The saturation field of a Heisenberg magnet on an infinite decorated chain of three sites per cell

Site i has spin sᵢ and spin vector Sᵢ (ħ = 1). H is the sum of h over all shifts of the site numbers by multiples of 3. When −BΣᵢ Sᵢᶻ is added, the fully polarized state is a ground state exactly when B ≥ B*. Enclose B* for
  (a) h = S₁·S₃ + S₁·S₄ + S₂·S₃ + S₂·S₆ + S₃·S₅ + S₃·S₆, with all spins 1/2
  (b) h = S₁·S₃ + S₁·S₄ + 3S₂·S₃ + 2S₂·S₆ + 2S₃·S₅ + 3S₃·S₆, with all spins 1
  (c) h = S₁·S₃ + S₁·S₄ + S₂·S₃ + S₂·S₆ + S₃·S₅ + S₃·S₆, with spin 1/2 on sites 1 and 2; 3/2 on site 3
  (d) h = 3S₁·S₃ + 2S₁·S₄ + S₂·S₃ + 3S₂·S₆ + S₃·S₅ + 2S₃·S₆, with spin 1 on site 1; 2 on site 2; 3/2 on site 3

Bounds are rounded outwards (lower ones down, upper ones up). Percentages come from the rounded numbers as printed.

(a) Put nᵢ = sᵢ − Sᵢᶻ ≥ 0 and let J be the couplings. Counted from the polarized state, the energy is Σ Jnᵢnⱼ + Σ (B − Σⱼ Jsⱼ)nᵢ plus the transverse exchange. With |A|² = A†A, that exchange is the cross part of W/2, where
  W = (2/13)|3S₁⁺ + S₃⁺|² + (7/52)|4S₁⁺ + S₃⁺|² + |S₁⁺ + S₄⁺|² + (1/4)|S₃⁺ + 4S₅⁺|² + |S₂⁺ + S₃⁺ + S₆⁺|² + translates.
The rest of W is Σ κᵢSᵢ⁻Sᵢ⁺, and Sᵢ⁻Sᵢ⁺ = nᵢ(2sᵢ + 1 − nᵢ) ≤ 2sᵢnᵢ. Both W and Σ Jnᵢnⱼ are nonnegative and can be dropped. So no number of flips lowers the energy once B ≥ Σⱼ Jsⱼ + κᵢsᵢ at every site:
site | Σⱼ Jsⱼ | κᵢ | field
1 | 3/2 | 18/13 + 28/13 + 1 + 1 = 72/13 | 111/26
2 | 3/2 | 4 + 1 = 5 | 4
3 | 3 | 2/13 + 7/52 + 1/4 + 1 + 1 = 33/13 | 111/26
So B* ≤ 111/26.

One magnon, made by Σ uᵢSᵢ⁻, lowers the energy if B < Σ Jsᵢsⱼ(uᵢ − uⱼ)²/Σ sᵢuᵢ². With u = (−1, 1, 4), changing sign from cell to cell,
  B* ≥ [(3/4)·5² + (1/4)·2² + (1/4)·3² + (1/4)·8²]/[1² + (1/2)·4²] = 38/9 ≥ 4.2222.

Hence 4.2222 ≤ B* ≤ 4.2693, a gap of 1.1% of the lower bound.

(b) Now
  W = (1/4)|4S₁⁺ + S₃⁺|² + |S₁⁺ + S₄⁺|² + (1/4)|S₃⁺ + 4S₅⁺|² + 2|S₂⁺ + S₃⁺ + S₆⁺|² + |S₃⁺ + S₅⁺ + S₆⁺|² + translates.
It is enough that B reach these fields:
site | Σⱼ Jsⱼ | κᵢ | field
1 | 3 | 4 + 1 + 1 = 6 | 9
2 | 7 | 4 + 2 + 1 = 7 | 14
3 | 14 | 1/4 + 1/4 + 2 + 2 + 1 + 1 = 13/2 | 41/2
So B* ≤ 41/2.

With u = (−1, 1, 8), changing sign from cell to cell,
  B* ≥ [5·9² + 2² + 3·7² + 3·16²]/[2·1² + 8²] = 662/33 ≥ 20.0606.

Hence 20.0606 ≤ B* ≤ 20.5, a gap of 2.2% of the lower bound.

(c) Now
  W = (1/4)|4S₁⁺ + S₃⁺|² + |S₁⁺ + S₄⁺|² + (1/4)|S₃⁺ + 4S₅⁺|² + |S₂⁺ + S₃⁺ + S₆⁺|² + translates.
It is enough that B reach these fields:
site | Σⱼ Jsⱼ | κᵢ | field
1 | 5/2 | 4 + 1 + 1 = 6 | 11/2
2 | 9/2 | 4 + 1 = 5 | 7
3 | 5 | 1/4 + 1/4 + 1 + 1 = 5/2 | 35/4
So B* ≤ 35/4.

With u = (−1, 1, 3), changing sign from cell to cell,
  B* ≥ [(9/4)·4² + 2² + (9/4)·6²]/[1² + (3/2)·3²] = 242/29 ≥ 8.3448.

Hence 8.3448 ≤ B* ≤ 8.75, a gap of 4.9% of the lower bound.

(d) Now
  W = (3/4)|4S₁⁺ + S₃⁺|² + 2|S₁⁺ + S₄⁺|² + (1/2)|3S₂⁺ + S₆⁺|² + (1/4)|S₃⁺ + 4S₅⁺|² + |S₃⁺ + S₆⁺|² + (1/6)|3S₂⁺ + 2S₃⁺ + 3S₆⁺|² + translates.
It is enough that B reach these fields:
site | Σⱼ Jsⱼ | κᵢ | field
1 | 17/2 | 12 + 2 + 2 = 16 | 49/2
2 | 15/2 | 9/2 + 4 + 3/2 = 10 | 55/2
3 | 19 | 3/4 + 1/2 + 1/4 + 1 + 1 + 2/3 + 3/2 = 17/3 | 55/2
So B* ≤ 55/2.

With u = (−1, 1, 4), changing sign from cell to cell,
  B* ≥ [(33/2)·5² + 2·2² + 3·3² + (9/2)·8²]/[3·1² + (3/2)·4²] = 1471/54 ≥ 27.2407.

Hence 27.2407 ≤ B* ≤ 27.5, a gap of 0.95% of the lower bound.